Effective mass along ∇y from the ground state's density, in a rectangular lattice with plane group p2gg

In the infinite continuum, H = −∇² + (∇²√ρ)/√ρ has ground state √ρ, where

ρ = 1 − 0.3 C₁ − 0.6 C₂
C₁ = sin 2x sin y
C₂ = sin x sin 2y

The coordinates are the phases of the reciprocal basis vectors, in which ∇² = ∂x² + 1.5∂y². For small k along ∇y the lowest band is φ|k|². Bound φ = m/m*, which is also a mean-field condensate's superfluid fraction at this density.

Bounds are rounded outwards (lower ones down, upper ones up). Percentages come from the printed numbers.

For periodic u, the state √ρ exp(iκ(y + u)) has energy κ²J, where J = ⟨ρ|∇(y + u)|²⟩ is a mean over the cell. The best u is exact to order κ², so φ = min J/1.5. Subdividing the cell proves 0.28 ≤ ρ ≤ 1.72, so φ ≥ 0.28. By Cauchy–Schwarz, any conserved current also gives a lower bound. A uniform one gives φ ≥ 1/⟨1/ρ⟩ ≥ 0.86, and straight streamlines (Leggett) the mean of each line's harmonic mean, φ ≥ 0.86. At fixed y, ρ averages to 1, so no u(y) improves on φ ≤ 1.

Any u has a residual r = ∇·ρ∇(y + u), and correcting it would lower J by exactly ⟨r (−∇·ρ∇)⁻¹ r⟩. Replacing ρ there by its extremes puts the minimum between J − R/0.28 and J − R/1.72, where R = ⟨r (−∇²)⁻¹ r⟩. These ten waves are needed, with −∇²f = tf:

wave | t | mean square
f₁ = sin 2x cos y | 5.5 | 1/4
f₂ = sin x cos 2y | 7 | 1/4
f₃ = cos x sin y | 2.5 | 1/4
f₄ = sin 2y | 6 | 1/2
f₅ = cos 3x sin y | 10.5 | 1/4
f₆ = cos x sin 3y | 14.5 | 1/4
f₇ = cos 4x sin 2y | 22 | 1/4
f₈ = cos 3x sin 3y | 22.5 | 1/4
f₉ = sin 4y | 24 | 1/2
f₁₀ = cos 2x sin 4y | 28 | 1/4

∇y·∇C₁ = 1.5 f₁ and ∇y·∇C₂ = 3 f₂. So u = 0 has r = −0.45 f₁ − 1.8 f₂ and R = 0.45²×(1/4)/5.5 + 1.8²×(1/4)/7 ≈ 0.1249, giving 0.702 ≤ φ ≤ 0.952, which gains nothing from below. Next vary u in f₁ and f₂.

−∇·(C₁∇f₁) = (3/4) f₄ − (11/4) f₇
−∇·(C₂∇f₁) = (1/8) f₃ − (9/8) f₅ + (13/8) f₆ − (21/8) f₈
−∇·(C₁∇f₂) = −(1/2) f₃ + (3/2) f₅ + 2 f₆ − 3 f₈
−∇·(C₂∇f₂) = 3 f₉ − (7/2) f₁₀

With coefficients c₁ and c₂, J = 1.5 + 0.225 c₁ + 0.9 c₂ + 1.375 c₁² + 1.75 c₂². Near its minimum, u = −0.08 f₁ − 0.26 f₂ has J ≈ 1.3751 and
r = −0.01 f₁ + 0.02 f₂ + 0.033 f₃ − 0.018 f₄ − 0.063 f₅ − 0.234 f₆ + 0.066 f₇ + 0.36 f₈ − 0.468 f₉ + 0.546 f₁₀.
Then R ≈ 0.00991 (its largest parts being 46% from f₉, 27% from f₁₀ and 15% from f₈), so 0.893 ≤ φ ≤ 0.913. The best u has the symmetry of ∇y·∇ρ, and all such waves up to a cutoff give:

symmetrized waves in u | J/1.5 ≤ | φ ≥ | φ ≤ | width/(1 − φ) | time
5 with t ≤ 7 | 0.917 | 0.893 | 0.913 | 22% | 1 ms
12 with t ≤ 17.5 | 0.916 | 0.895 | 0.913 | 20% | 1 ms
27 with t ≤ 41.5 | 0.9094 | 0.9073 | 0.9090 | 1.9% | 1 ms
60 with t ≤ 94.5 | 0.90865 | 0.90843 | 0.90862 | 0.21% | 10 ms
133 with t ≤ 206.5 | 0.9085675 | 0.9085644 | 0.9085670 | 0.0028% | 3 ms

So 1.1006342 ≤ m*/m ≤ 1.1006375. Second order in ρ − 1 gives 1 − 0.1249/1.5, which is provably too high, by about 8.9% of 1 − φ. Along ∇x, φ lies in [0.9687, 0.9688], so that direction is lighter.

Changing the modulation gives:

ρ | second order | certified φ
1 − 0.15 C₁ − 0.3 C₂ | 0.9792 | [0.9787, 0.9788]
1 − 0.6 C₂ | 0.9229 | [0.9173, 0.9174]
1 − 0.3 C₁ | 0.9939 | [0.9938, 0.9939]